The quadrupole moment Θ_xx of isothiazole from density matrices under an energy cap

Isothiazole, C₃H₃NS, is the planar ring S–N–CH–CH–CH, numbered 1 to 5 in that order. The ring atoms lie on a circle in the yz plane, with z pointing from its centre to S1 and numbers increasing from +z towards +y, and outside bonds are radial. It has S1–N2 = 1.67, N2–C3 = 1.32, C3–C4 = 1.43, C4–C5 = 1.38, C5–S1 = 1.72 and C–H = 1.09 Å. Ĥ is the Coulomb Hamiltonian of 6 π electrons (38 more are frozen) in 5 orbitals: π₁² π₂² π₃² of Hartree–Fock (RHF) in cc-pVDZ, and the 2 virtual π combinations closest to the STO-3G space. Its rounded integrals define a finite-basis problem, not the continuum one. Energies are in mEh, with totals counted from E(RHF) = −567.306 Eh. The Fock levels are π₁ −558, π₂ −375 (36% on C5), π₃ −352 (50% on S1), π₄ 188 (33% on C5) and π₅ 335 (38% on C4). Percentages are uncertified weights of orbitals on atoms and, below, of vectors in excitations i → a of the RHF determinant (only the largest are listed).

ψ is the lowest of 50 ¹A′ states (in Cs), and A is the quadrupole moment Θ_xx, ½Σq(3x² − r²) over all charges q, about the centre of nuclear charge (in ea₀²). Operators are projected on these states. Enclose ⟨A⟩ in ψ by semidefinite programs over the 190 elements of the one- and two-electron density matrices, given the electron number N, the spin S and an upper bound U on the energy. Bounds are rounded outwards. Widths are taken from the printed bounds; other table entries, intermediate steps and diagnostics use unrounded values.

The one-electron matrix of A has the rounded eigenvalues 0.209, 1.501, 1.693, 2.449, 2.941, and the nuclei and frozen electrons add −10.903. Filling the unrounded ones from either end with 3 pairs gives A₋ = −4.1 ≤ A ≤ A₊ = 3.27. Shell by shell, RHF gives −10.903 (nuclei and frozen electrons) + 2×0.741 (π₁) + 2×1.522 (π₂) + 2×1.289 (π₃) ≈ −3.80. Every state has ⟨O†O⟩ ≥ 0 for O ~ aa (D), a†a† (Q) and a†a (G), and ⟨O†O + OO†⟩ ≥ 0 for aaa (T1) and a†aa (T2). For O ~ a†a that keep its spin and spatial symmetry, the eigenstate ψ also obeys 10 Brillouin equations ⟨[Ĥ, O]⟩ = 0 (B) and, being the lowest, stability, ⟨[O†, [Ĥ, O]]⟩ ≥ 0 (St). So ⟨A⟩ lies between the extremes of A over all density matrices that pass these tests and have ⟨Ĥ⟩ ≤ U; no gap is needed. With U = −49.83, from full CI, verified dual solutions give these intervals, whose widths are in units of 0.116, the distance from RHF's −3.800 to the uncertified true −3.684:
conditions | largest block | seconds | energy ≥ | ⟨A⟩ | width
D and occupations ≤ 2 | 15 | 0.091 | −1033 | [−4.10, 2.34] | 56
DQ | 15 | 0.11 | −92 | [−3.94, −2.86] | 9.3
DQG | 25 | 0.18 | −52.8 | [−3.78, −3.54] | 2.1
DQG + B | 25 | 0.18 | −52.8 | [−3.74, −3.58] | 1.4
DQG + T1 + T2 | 125 | 1.8 | −49.841 | [−3.690, −3.677] | 0.11
DQG + T1 + T2 + B | 125 | 1.7 | −49.841 | [−3.6874, −3.6796] | 0.067

B removes 33% of the DQG width. It cannot raise the energy bound, since the relaxed set is closed under orbital rotations. T1 and T2 take the distance from that bound to U from 2.97 to 0.011, for which a square-root law predicts a width of 0.24×√(0.011/2.97) ≈ 0.015; it is 0.013. Keeping occupations between 0 and 2, DQG + B gives [−3.75, −3.56] without D, [−3.75, −3.40] without Q and [−3.80, −2.92] without G.

On states of this N and S, with the squares O†O sorted by O's spin, the DQG certificates read, with rounded multipliers, A + 3.78 ⪰ 0.0164(U − Ĥ) + squares, whose mean in ψ includes 35% from singlet G, 23% from triplet G and 23% from singlet Q; and −3.54 − A ⪰ 0.0223(U − Ĥ) + squares, whose mean in ψ includes 37% from singlet G, 31% from singlet Q and 13% from triplet G. DQG's extreme one-electron density matrices (uncertified) differ most in:
element | of A | at the minimum | in ψ | at the maximum
π₃–π₄ | 0.336 | −0.091 | −0.025 | 0.048
π₁–π₄ | 0.13 | −0.035 | −0.010 | 0.025
π₂–π₅ | 0.238 | −0.020 | 0.013 | 0.039
π₄ | 2.353 | 0.072 | 0.084 | 0.109
The minimum has |⟨[Ĥ, O]⟩| = 65 for the rotation of π₃ into π₄, and a violated doublet T2 condition, led by a†(π₂) a(π₃) a(π₄). The maximum has |⟨[Ĥ, O]⟩| = 62 for the rotation of π₃ into π₄, and a violated doublet T2 condition, led by a†(π₂) a(π₃) a(π₄).

Looser caps give these intervals, beside the extremes over genuine states under the same cap:
cap U | all ¹A′ states (uncertified) | DQG | DQG + B | DQG + B + St
none | – | [−4.10, 3.27] | [−3.82, 3.12] | [−3.81, 0.47]
0 (RHF) | [−4.00, −3.08] | [−4.01, −3.02] | [−3.82, −3.16] | [−3.81, −3.16]
−48.2 (CISD) | [−3.76, −3.60] | [−3.80, −3.51] | [−3.75, −3.56] | [−3.75, −3.56]
−49.83 (full CI) | [−3.6885, −3.6786] | [−3.78, −3.54] | [−3.74, −3.58] | [−3.74, −3.58]

Under the RHF cap, DQG + B gives a narrower interval than perfect knowledge of which density matrices belong to states would. With no cap, B and St leave 58% of DQG's interval, and B alone 94%. The RHF value, −3.80037, is first excluded by DQG, and DQG + T1 + T2 + B proves that correlation in this space raises ⟨A⟩ by 0.1129 to 0.1208 ea₀². ⟨A⟩ is negative, as DQ is the first to prove.